LiHe₃⁸⁺ as a chain with a short middle bond: a lower bound from the local energy, built term by term

An electron moves around these fixed nuclei, with positions (x, y, z) in bohr:
  1: charge 3 at (0, 0, −1.13)
  2: charge 2 at (0, 0, 0.17)
  3: charge 2 at (0, 0, 1.17)
  4: charge 2 at (0, 0, 2.47)
E is the ground-state energy. In atomic units, without the constant repulsion between the nuclei, H = −∇²/2 + V, where V is the sum over the nuclei of −(charge)/(distance from the nucleus). Write Δ for ∇².
A variational calculation with many Gaussians gives E ≈ −7.73 (computed). The task is to prove a lower bound without a basis set.

Terms that are alike share a coefficient, and are written as sums:
  Σ is over all the nuclei
  Σ_A is over nucleus 1
  Σ_B is over nucleus 2
  Σ_C is over nucleus 3
  Σ_D is over nucleus 4
  Σ_K is over the pair (2, 3), 1.0 apart
  Σ_L is over the pair (1, 2), 1.3 apart
  Σ_M is over the pair (3, 4), 1.3 apart
Inside a sum, a is the electron's distance from the first nucleus and b from the second. So |∇a| = 1 and Δa = 2/a, and c = ∇a·∇b is the cosine of the angle between the directions to the two nuclei. Also r² = x² + y² + z².

The local energy of φ = exp(−S) is
  W = Hφ/φ = V + ΔS/2 − |∇S|²/2.
For any state ψ, integration by parts gives ⟨ψ|H − W|ψ⟩ = ∫|∇ψ − ψ∇φ/φ|²/2 ≥ 0, so E ≥ inf W (Barta's inequality). Here S must be finite inside the region. It may have cusps, but no kink across a surface, which would add a delta function to W. W is concave in the coefficients of S, so optimizing them is a convex problem with one constraint for each configuration, and only a few constraints are active. Adding a multiple of f to S changes W at the rate Δf/2 − ∇S·∇f. It can raise the best bound by at most its coefficient times the sum of these rates, weighted by the active constraints' Lagrange multipliers. Limits are for ε → 0⁺. Where W diverges, the constraint is that its leading coefficient is not negative, and the rates are those of that coefficient. The rates use the printed coefficients. Multipliers and optimized values are only computed. The multipliers add up to 1, apart from those where W diverges, and negligible ones are left out. “Proved” means that W ≥ the bound was verified for all configurations by interval arithmetic on boxes, with 1/r as a coordinate far away, and with each pole bounded through its coefficient. Proved bounds are rounded down, and the gaps and their percentages come from the bounds and E as printed.

Start with S = α Σ_A(a) + β Σ_B(a) + γ Σ_C(a) + δ Σ_D(a), a product of orbitals on all the nuclei. W's poles at the nuclei must not be negative, so α ≥ 3, β ≥ 2, γ ≥ 2 and δ ≥ 2. But far away all the ∇a are parallel, so |∇S|² tends to at least 81, and the best bound is only −81/2. S needs each cusp only near its own nucleus.

Each new term comes from a scan of simple ones, with additive constants sized from the variational calculation. Every candidate in turn is added, with all the coefficients roughly optimized, and one is picked by how close its bound comes to the computed E, with a penalty for a long formula. The other candidates shown are sampled afterwards, favouring those that gain, but leaving out any that beat it or nearly tie. Pairs of the candidates shown are tried too, though some may be skipped. A pair is kept only if it looks clearly better than those tried that include the term picked and have no tiny coefficient. The search also tries dropping a term that it added earlier, or changing any additive constant in it. These tries are reported only when they are adopted.

Round 1. About 320 candidates are tried for a term ηf, including these:
  f = Σ_K(ab/(0.2 + a + b)), Δf = Σ_K(2a/(b(0.2 + a + b)) + 2b/(a(0.2 + a + b)) + 2c/(0.2 + a + b) − 2a(2 + c)/(0.2 + a + b)² − 2b(2 + c)/(0.2 + a + b)² + 4ab(1 + c)/(0.2 + a + b)³).
  f = ln(Σ(1/(1 + a²))), for which, with m for the sum, ∇m = Σ((−2a/(1 + a²)²)∇a), Δm = Σ(8a²/(1 + a²)³ − 6/(1 + a²)²) and Δf = Δm/m − |∇m|²/m².
  f = ln(1.5 Σ_A(exp(−1.5a)) + Σ_B(exp(−1.5a)) + Σ_C(exp(−1.5a)) + Σ_D(exp(−1.5a))).
  f = Σ_L(ln(1 + (a − b)²)), Δf = Σ_L(4(a − b)/(a(1 + (a − b)²)) − 4(a − b)/(b(1 + (a − b)²)) + 4(1 − c)/(1 + (a − b)²) + 8(a − b)²(c − 1)/(1 + (a − b)²)²).
  f = Σ_K(a/(a + b)), Δf = Σ_K(2/(a(a + b)) − 2(2 + c)/(a + b)² − 2a/(b(a + b)²) + 4a(1 + c)/(a + b)³).
With all the coefficients optimized again:
  f | best η | bound
  Σ_K(ab/(0.2 + a + b)) | 3.6 | −15.47
  ln(Σ(1/(1 + a²))) | no gain (meaning under about 1% of what is left to gain)
  ln(1.5 Σ_A(exp(−1.5a)) + Σ_B(exp(−1.5a)) + Σ_C(exp(−1.5a)) + Σ_D(exp(−1.5a))) | −2.1 | −8.03
  Σ_L(ln(1 + (a − b)²)) | −1.8 | −20.39
  Σ_K(a/(a + b)) | no gain
Keep ln(1.5 Σ_A(exp(−1.5a)) + Σ_B(exp(−1.5a)) + Σ_C(exp(−1.5a)) + Σ_D(exp(−1.5a))), so that S = α Σ_A(a) + β Σ_B(a) + γ Σ_C(a) + δ Σ_D(a) + η ln(1.5 Σ_A(exp(−1.5a)) + Σ_B(exp(−1.5a)) + Σ_C(exp(−1.5a)) + Σ_D(exp(−1.5a))).
With η = −2.1, δ = −0.2, γ = 0.3, β = −0.08 and α = 0.23, E ≥ −8.03 is proved, which leaves a gap of 0.30 to the computed E.
At the optimum, the active constraints are:
  (1) (0.365, 0, 0.248), 0.37 from nucleus 2: multiplier 0.72
  (2) (0.24, 0, −1.22), 0.26 from nucleus 1: multiplier 0.22
  (3) (0.58, 0, 1.25), 0.59 from nucleus 3: multiplier 0.06

Round 2. About 310 candidates are tried for a term ζf, including these:
  f = Σ_C(ln(2 + a)), Δf = Σ_C(2/(a(2 + a)) − 1/(2 + a)²).
  f = Σ_L(ln(a² + b²)), Δf = Σ_L(12/(a² + b²) − 4a²/(a² + b²)² − 4b²/(a² + b²)² − 8abc/(a² + b²)²).
  f = Σ_C(ln(0.5 + a)), Δf = Σ_C(2/(a(0.5 + a)) − 1/(0.5 + a)²).
  f = Σ_M(ab/(0.2 + a + b)), Δf = Σ_M(2a/(b(0.2 + a + b)) + 2b/(a(0.2 + a + b)) + 2c/(0.2 + a + b) − 2a(2 + c)/(0.2 + a + b)² − 2b(2 + c)/(0.2 + a + b)² + 4ab(1 + c)/(0.2 + a + b)³).
  f = Σ_L(ln(1 + (a − b)²)).
With all the coefficients optimized again:
  f | rates at (1), (2), (3) | weighted sum | best ζ | bound
  Σ_C(ln(2 + a)) | 0.091, −0.33, −0.44 | −0.033 | −2.7 | −7.973
  Σ_L(ln(a² + b²)) | −0.22, −1.7, −1.3 | −0.61 | −0.13 | −7.952
  Σ_C(ln(0.5 + a)) | 0.071, −0.52, −1.3 | −0.14 | −0.62 | −7.977
  Σ_M(ab/(0.2 + a + b)) | 0.20, −0.71, −0.59 | −0.048 | −0.49 | −8.012
  Σ_L(ln(1 + (a − b)²)) | −0.60, −2.0, 0.11 | −0.87 | −0.20 | −7.908
Keep Σ_L(ln(1 + (a − b)²)), so that S = α Σ_A(a) + β Σ_B(a) + γ Σ_C(a) + δ Σ_D(a) + η ln(1.5 Σ_A(exp(−1.5a)) + Σ_B(exp(−1.5a)) + Σ_C(exp(−1.5a)) + Σ_D(exp(−1.5a))) + ζ Σ_L(ln(1 + (a − b)²)).
With ζ = −0.2, η = −1.79, δ = −0.06, γ = 0.3, β = −0.021 and α = 0.464, E ≥ −7.915 is proved, which leaves a gap of 0.19.
At the optimum, the active constraints are:
  (1) (0.36, 0, −0.98), 0.39 from nucleus 1: multiplier 0.797
  (2) (0, 0, −1.35), 0.22 from nucleus 1: multiplier 0.17
  (3) (0, 0, 1.37), 0.20 from nucleus 3: multiplier 0.03
  (4) (0, 0, 0.2), 0.030 from nucleus 2: multiplier 0.003

Round 3. About 310 candidates are tried for a term κf, including these:
  f = Σ_A(√(1 + a²)), Δf = Σ_A(3/√(1 + a²) − a²/((1 + a²)√(1 + a²))).
  f = Σ_K(ln(0.1 + ab)), Δf = Σ_K(2a/(b(0.1 + ab)) + 2b/(a(0.1 + ab)) + 2c/(0.1 + ab) − a²/(0.1 + ab)² − b²/(0.1 + ab)² − 2abc/(0.1 + ab)²).
  f = Σ_L((a − b)²), Δf = Σ_L(12 − 4a/b − 4b/a − 4c).
  f = ln(5 Σ_A(exp(−4a)) + Σ_B(exp(−4a)) + Σ_C(exp(−4a)) + Σ_D(exp(−4a))).
  f = Σ_K((a − b)²), Δf = Σ_K(12 − 4a/b − 4b/a − 4c).
  f = Σ_L(a/(a + b)), Δf = Σ_L(2/(a(a + b)) − 2(2 + c)/(a + b)² − 2a/(b(a + b)²) + 4a(1 + c)/(a + b)³).
With all the coefficients optimized again:
  f | rates at (1), (2), (3), (4) | weighted sum | best κ | bound
  Σ_A(√(1 + a²)) | 0.35, 0.72, −2.0, −0.80 | 0.34 | 0.24 | −7.855
  Σ_K(ln(0.1 + ab)) | 0.26, −3.2, 2.0, 200 | 0.32 | no gain
  Σ_L((a − b)²) | 3.3, −10, −1.1, −85 | 0.64 | 0.026 | −7.898
  ln(5 Σ_A(exp(−4a)) + Σ_B(exp(−4a)) + Σ_C(exp(−4a)) + Σ_D(exp(−4a))) | 0.72, −4.7, −8.7, −120 | −0.85 | −0.078 | −7.851
  Σ_K((a − b)²) | 0.036, −0.52, −8.3, −50 | −0.46 | −0.039 | −7.897
  Σ_L(a/(a + b)) | −0.34, 0.29, 0.18, −22 | −0.28 | −0.22 | −7.863
Keep ln(5 Σ_A(exp(−4a)) + Σ_B(exp(−4a)) + Σ_C(exp(−4a)) + Σ_D(exp(−4a))), so that S = α Σ_A(a) + β Σ_B(a) + γ Σ_C(a) + δ Σ_D(a) + η ln(1.5 Σ_A(exp(−1.5a)) + Σ_B(exp(−1.5a)) + Σ_C(exp(−1.5a)) + Σ_D(exp(−1.5a))) + ζ Σ_L(ln(1 + (a − b)²)) + κ ln(5 Σ_A(exp(−4a)) + Σ_B(exp(−4a)) + Σ_C(exp(−4a)) + Σ_D(exp(−4a))).
With κ = −0.078, ζ = −0.16, η = −1.56, δ = −0.03, γ = 0.26, β = −0.034 and α = 0.5, E ≥ −7.856 is proved, which leaves a gap of 0.13.

Round 4. About 300 candidates are tried for a term νf, including these:
  f = Σ_B(1/(0.1 + a²)), Δf = Σ_B(8a²/(0.1 + a²)³ − 6/(0.1 + a²)²).
  f = Σ_B(a²/(2 + a)), Δf = Σ_B(6/(2 + a) − 6a/(2 + a)² + 2a²/(2 + a)³).
  f = Σ_D(√(1 + a²)), Δf = Σ_D(3/√(1 + a²) − a²/((1 + a²)√(1 + a²))).
  f = Σ_M(ln(a + b)), Δf = Σ_M(2/(a(a + b)) + 2/(b(a + b)) − 2(1 + c)/(a + b)²).
With all the coefficients optimized again:
  f | best ν | bound
  Σ_B(1/(0.1 + a²)) | 0.0011 | −7.848
  Σ_B(a²/(2 + a)) | 1.0 | −7.817
  Σ_D(√(1 + a²)) | no gain
  Σ_M(ln(a + b)) | no gain
Keep Σ_B(a²/(2 + a)), so that S = α Σ_A(a) + β Σ_B(a) + γ Σ_C(a) + δ Σ_D(a) + η ln(1.5 Σ_A(exp(−1.5a)) + Σ_B(exp(−1.5a)) + Σ_C(exp(−1.5a)) + Σ_D(exp(−1.5a))) + ζ Σ_L(ln(1 + (a − b)²)) + κ ln(5 Σ_A(exp(−4a)) + Σ_B(exp(−4a)) + Σ_C(exp(−4a)) + Σ_D(exp(−4a))) + ν Σ_B(a²/(2 + a)).
With ν = 1, κ = −0.078, ζ = −0.144, η = −1.84, δ = −0.04, γ = −0.14, β = −0.315 and α = 0.11, E ≥ −7.819 is proved, which leaves a gap of 0.089.
At the optimum, the active constraints with the largest multipliers, apart from those where W diverges, are:
  (1) (0.31, 0, −0.89), 0.39 from nucleus 1: multiplier 0.47
  (2) (0.86, 0, −0.03), 0.88 from nucleus 2: multiplier 0.2
  (3) (0, 0, −1.35), 0.22 from nucleus 1: multiplier 0.19
  (4) (0.41, 0, 0.54), 0.55 from nucleus 2: multiplier 0.1

Round 5. About 290 candidates are tried for a term τf, including these:
  f = Σ_K(ln(a + b)), Δf = Σ_K(2/(a(a + b)) + 2/(b(a + b)) − 2(1 + c)/(a + b)²).
  f = Σ_M(1/(1 + ab)), Δf = Σ_M(−2a/(b(1 + ab)²) − 2b/(a(1 + ab)²) − 2c/(1 + ab)² + 2a²/(1 + ab)³ + 2b²/(1 + ab)³ + 4abc/(1 + ab)³).
  f = Σ_K(a/(a + b)).
  f = Σ_B(ln(0.2 + a)), Δf = Σ_B(2/(a(0.2 + a)) − 1/(0.2 + a)²).
  f = Σ_L((a − b)³), Δf = Σ_L(−6a²/b + 30a + 6b²/a − 30b − 12ac + 12bc).
  f = Σ_A(a²/(2 + a)), Δf = Σ_A(6/(2 + a) − 6a/(2 + a)² + 2a²/(2 + a)³).
  f = Σ_K(ln(0.3 + (a − b)²)), Δf = Σ_K(4(a − b)/(a(0.3 + (a − b)²)) − 4(a − b)/(b(0.3 + (a − b)²)) + 4(1 − c)/(0.3 + (a − b)²) + 8(a − b)²(c − 1)/(0.3 + (a − b)²)²).
With all the coefficients optimized again:
  f | best τ | bound
  Σ_K(ln(a + b)) | no gain
  Σ_M(1/(1 + ab)) | no gain
  Σ_K(a/(a + b)) | 0.43 | −7.802
  Σ_B(ln(0.2 + a)) | 0.026 | −7.811
  Σ_L((a − b)³) | no gain
  Σ_A(a²/(2 + a)) | 0.21 | −7.801
  Σ_K(ln(0.3 + (a − b)²)) | 0.0074 | −7.815
Keep Σ_A(a²/(2 + a)), so that S = α Σ_A(a) + β Σ_B(a) + γ Σ_C(a) + δ Σ_D(a) + η ln(1.5 Σ_A(exp(−1.5a)) + Σ_B(exp(−1.5a)) + Σ_C(exp(−1.5a)) + Σ_D(exp(−1.5a))) + ζ Σ_L(ln(1 + (a − b)²)) + κ ln(5 Σ_A(exp(−4a)) + Σ_B(exp(−4a)) + Σ_C(exp(−4a)) + Σ_D(exp(−4a))) + ν Σ_B(a²/(2 + a)) + τ Σ_A(a²/(2 + a)).
With τ = 0.2, ν = 0.7, κ = −0.06, ζ = −0.15, η = −1.85, δ = 0.12, γ = −0.15, β = −0.264 and α = 0.138, E ≥ −7.804 is proved, which leaves a gap of 0.074.

So far, S = 0.138 Σ_A(a) − 0.264 Σ_B(a) − 0.15 Σ_C(a) + 0.12 Σ_D(a) − 1.85 ln(1.5 Σ_A(exp(−1.5a)) + Σ_B(exp(−1.5a)) + Σ_C(exp(−1.5a)) + Σ_D(exp(−1.5a))) − 0.15 Σ_L(ln(1 + (a − b)²)) − 0.06 ln(5 Σ_A(exp(−4a)) + Σ_B(exp(−4a)) + Σ_C(exp(−4a)) + Σ_D(exp(−4a))) + 0.7 Σ_B(a²/(2 + a)) + 0.2 Σ_A(a²/(2 + a))
gives E ≥ −7.804. The gap is 0.96% of the binding energy, −E.

The search went further. Those steps are left out, as each gained little or was not proved, but they did lead to a better bound. The best one proved is E ≥ −7.793, which leaves a gap of 0.063, and comes from
  S = 0.145 Σ_A(a) − 0.23 Σ_B(a) − 0.222 Σ_C(a) + 0.16 Σ_D(a) − 1.98 ln(1.5 Σ_A(exp(−1.5a)) + Σ_B(exp(−1.5a)) + Σ_C(exp(−1.5a)) + Σ_D(exp(−1.5a))) − 0.18 Σ_L(ln(1 + (a − b)²)) − 0.073 ln(5 Σ_A(exp(−4a)) + Σ_B(exp(−4a)) + Σ_C(exp(−4a)) + Σ_D(exp(−4a))) + 0.7 Σ_B(a²/(2 + a)) + 0.2 Σ_A(a²/(2 + a)) + 0.09 ln(Σ_A(exp(−3a)) + Σ_B(exp(−3a)) + Σ_C(exp(−3a)) + 30 Σ_D(exp(−3a))).